Lowest subband of a pair of parallel wires with 350 meV barriers

In this cross-section the outer rectangles reach to infinity. The inner columns are 4, 4 and 5 nm wide, and the inner row is 5 nm high.

  1    2    3    4    5
  6   [7]   8   [9]  10
 11   12   13   14   15

Brackets mark the well material, with V = 0 and effective mass m = 0.067. Elsewhere V = 350 meV and m = 0.1. Bound the lowest level E of −∇·c∇ + V in the plane, where c = (38.1/m) meV·nm². Where is the coarse lower bound's slack?

Bounds are rounded outwards (lower ones down, upper ones up). Gaps come from the printed bounds.

In meV and nm, c = 568.7 in the well and 381.0 outside. Motion along any one column or row costs at least that line's one-dimensional lowest level ε.

line | well widths | ε ≥
column 1, 6, 11 | no well | 350
column 2, 7, 12 | 5 nm | 84.8
column 3, 8, 13 | no well | 350
column 4, 9, 14 | 5 nm | 84.8
column 5, 10, 15 | no well | 350
row 1, 2, 3, 4, 5 | no well | 350
row 6, 7, 8, 9, 10 | 4 nm and 5 nm | 84.7
row 11, 12, 13, 14, 15 | no well | 350

With ε as the potential along the other axis, and the smaller c throughout, the adiabatic bound is E ≥ 151.1 by columns and 151.3 by rows. Hard walls around a 5×5 nm rectangle give E ≤ 568.7×2π²/25 ≤ 449.1, too high to show binding.

Hersch's method gives each shared border its own number p, and adds p∫ψ² over that border to the energy on one side and −p∫ψ² on the other, which changes nothing in total. Each rectangle then separates into intervals with these Robin coefficients at their ends (c∂ψ/∂n + pψ = 0), and E is at least the lowest rectangle's level. The table gives each interval's two coefficients and its ground state, with rounded constants and coordinates measured within the rectangle, and adds up the exact levels, each rounded down.

rectangle | x ends: ground state | y ends: ground state | level ≥
1 | (open, −173.5): exp(0.455x) | (−202.2, open): exp(−0.531y) | 350 − 79.1 − 107.4 = 163.5
2 | (173.5, −18.4): sin(0.225x + 0.46) | (−279.9, open): exp(−0.735y) | 350 + 19.3 − 205.7 = 163.6
3 | (18.4, −184.1): cosh(0.498x + 0.097) | (−187, open): exp(−0.491y) | 350 − 94.6 − 91.8 = 163.6
4 | (184.1, 188.3): cos(0.369x − 0.92) | (−301.3, open): exp(−0.791y) | 350 + 51.9 − 238.3 = 163.6
5 | (−188.3, open): exp(−0.494x) | (−188.5, open): exp(−0.495y) | 350 − 93.1 − 93.3 = 163.6
6 | (open, −303.2): exp(0.796x) | (202.2, 202.2): cos(0.380y − 0.95) | 350 − 241.3 + 54.9 = 163.6
7 | (303.2, 154.6): cos(0.388x − 0.94) | (279.9, 279.9): cos(0.370y − 0.93) | 85.6 + 77.9 = 163.5
8 | (−154.6, −298.1): cosh(0.791x − 0.57) | (187, 187): cos(0.370y − 0.92) | 350 − 238.5 + 52.1 = 163.6
9 | (298.1, 301.6): cos(0.379x − 0.94) | (301.3, 301.3): cos(0.380y − 0.95) | 81.6 + 81.9 = 163.5
10 | (−301.6, open): exp(−0.792x) | (188.5, 188.5): cos(0.371y − 0.93) | 350 − 238.8 + 52.4 = 163.6
11 | (open, −173.5): exp(0.455x) | (open, −202.2): exp(0.531y) | 350 − 79.1 − 107.4 = 163.5
12 | (173.5, −18.4): sin(0.225x + 0.46) | (open, −279.9): exp(0.735y) | 350 + 19.3 − 205.7 = 163.6
13 | (18.4, −184.1): cosh(0.498x + 0.097) | (open, −187): exp(0.491y) | 350 − 94.6 − 91.8 = 163.6
14 | (184.1, 188.3): cos(0.369x − 0.92) | (open, −301.3): exp(0.791y) | 350 + 51.9 − 238.3 = 163.6
15 | (−188.3, open): exp(−0.494x) | (open, −188.5): exp(0.495y) | 350 − 93.1 − 93.3 = 163.6

Hence E ≥ 163.5, set by rectangles 1, 7, 9 and 11. Subdividing tightens this. Each row below uses the optimal p on its grid for the lower bound, and Rayleigh–Ritz with piecewise biquadratic functions for the upper one. Those end in exponential tails.

parts per inner side | per open side | numbers p | lower | upper | gap/upper | time
1 | 1 | 22 | 163.6 | 165.3 | 1.0% | 9 ms
2 | 2 | 104 | 163.78 | 164.32 | 0.33% | 20 ms
4 | 4 | 448 | 163.86 | 164.02 | 0.098% | 60 ms
8 | 8 | 1856 | 163.909 | 163.939 | 0.018% | 0.2 s
16 | 17 | 8068 | 163.9237 | 163.9310 | 0.0045% | 1.4 s

Against 163.9310, the adiabatic 151.3 is 7.7% too low, Hersch's 163.5 is 0.26% too low, and the hard-wall value is 2.74 times as high.

With undivided rectangles, the best p makes all 15 levels equal, and their Lagrange multipliers act as probabilities. On the best trial state the 15 inequalities have a total slack of 163.9310 − 163.6 ≈ 0.33. The shares, uncertified, are:

rectangle | multiplier | trial probability | slack
9 | 78.6% | 78.7% | 0.9%
8 | 4.9% | 4.9% | 5.1%
4, 14 (each) | 4.5% | 4.5% | 5.3%
10 | 4.5% | 4.5% | 5.1%
7 | 1.0% | 1.0% | 0.4%
3, 13 (each) | 0.5% | 0.4% | 18.5%
5, 15 (each) | 0.4% | 0.4% | 18.9%
2, 12 (each) | 0.1% | 0.1% | 1.2%
the other three together | 0.1% | 0.1% | 0.7%
sum as rounded | 100.1% | 100.0% | 100.0%